The quadrupole polarizability of a harmonic well with a Lorentzian bump, in two dimensions

One particle moves in the 2D continuum with H = −½∇² + V and V = r²/2 + 4/(r² + 1). The positive function ψ = (1 + r²) exp(−r²/2) solves Hψ = Eψ with E = 3, and so is the ground state. For W = r² cos 2φ, bound α = 2⟨Wψ|(H − E)⁻¹|Wψ⟩/⟨ψ|ψ⟩ from both sides, using only averages in ψ. Bounds are rounded outwards. Widths are taken from the printed bounds; other table entries, intermediate steps and diagnostics use unrounded values.

As an exception, percentages come from the printed numbers.

The density ψ² has ⟨r²⟩ = 11/5, ⟨r⁴⟩ = 38/5 and ⟨r⁶⟩ = 174/5. With u = rψ′/ψ, ⟨u²r²⟩ = 78/5, ⟨u²r⁴⟩ = 504/5 and ⟨u²r⁶⟩ = 744, and by parts ⟨2urᵏ⟩ = −(k + 2)⟨rᵏ⟩. The angular factor Y = cos 2φ has mean square 1/2, and −r²∇²Y = 4Y.

For a trial response Fψ, the energy above E is ½⟨|∇F|²⟩, so Hylleraas's principle reads α ≥ ⟨4FW − |∇F|²⟩. With F = f(r)Y this is (1/2)⟨4fr² − f′² − 4f²/r²⟩. The best multiple of r² gives Kirkwood's α ≥ (1/2)×(76/5)²/(88/5) = 361/55 ≈ 6.563. Adding r⁴ gives the matrix [88/5, 456/5; 456/5, 696] and source v = (76/5, 348/5), so f = 551r²/512 − 21r⁴/512 and α ≥ (1/2)×(4321/320) = 4321/640 ≈ 6.7515.

From above, take any flow J that carries the induced charge, −∇·(ψ²J) = 2ψ²W. Then ⟨4FW − |∇F|²⟩ = ⟨|J|² − |J − ∇F|²⟩, so α ≤ ⟨|J|²⟩ (Thomson's principle), with no need for a gap. For J = aY r̂ + br∇Y, any a(r) fixes 4b = 2r³ + ra′ + (1 + 2u)a, and α ≤ (1/2)⟨a² + 4b²⟩. A purely angular flow gives α ≤ (1/2)⟨r⁶⟩ = 87/5 = 17.4. For a = cr, the bound is (1/8)[696/5 − 2×(304/5)c + Bc²], with B = 4×(78/5) − 8×(11/5) = 224/5. At c = 19/14 it is α ≤ 248/35 ≈ 7.086. Two terms have B = [224/5, 1104/5; 1104/5, 7224/5] and the source 4v, so a = 1717r/1040 − 31r³/520 and α ≤ 18011/2600 ≈ 6.9274.

With n terms on each side (powers 2, 4, 6, 8, … in f, and one lower in a):
n | ms | α ≥ | α ≤ | width/α
1 | 1 | 6.56 | 7.09 | 7.8%
2 | 4 | 6.75 | 6.93 | 2.6%
3 | 8 | 6.799 | 6.873 | 1.1%
4 | 14 | 6.815 | 6.850 | 0.51%
6 | 39 | 6.8233 | 6.8329 | 0.14%
8 | 73 | 6.8249 | 6.8282 | 0.048%
12 | 200 | 6.82546 | 6.82595 | 0.0072%

Before rounding, the width is exactly ⟨|J − ∇F|²⟩. The flow accounts for 50% of it at n = 1 and 58% at n = 2. Kirkwood's value, 361/55, is 3.8% too low. Read backwards with the last row, Unsöld's α ≤ 2⟨W²⟩/Δ limits the gap Δ from E to this channel's spectrum to at most 1.114.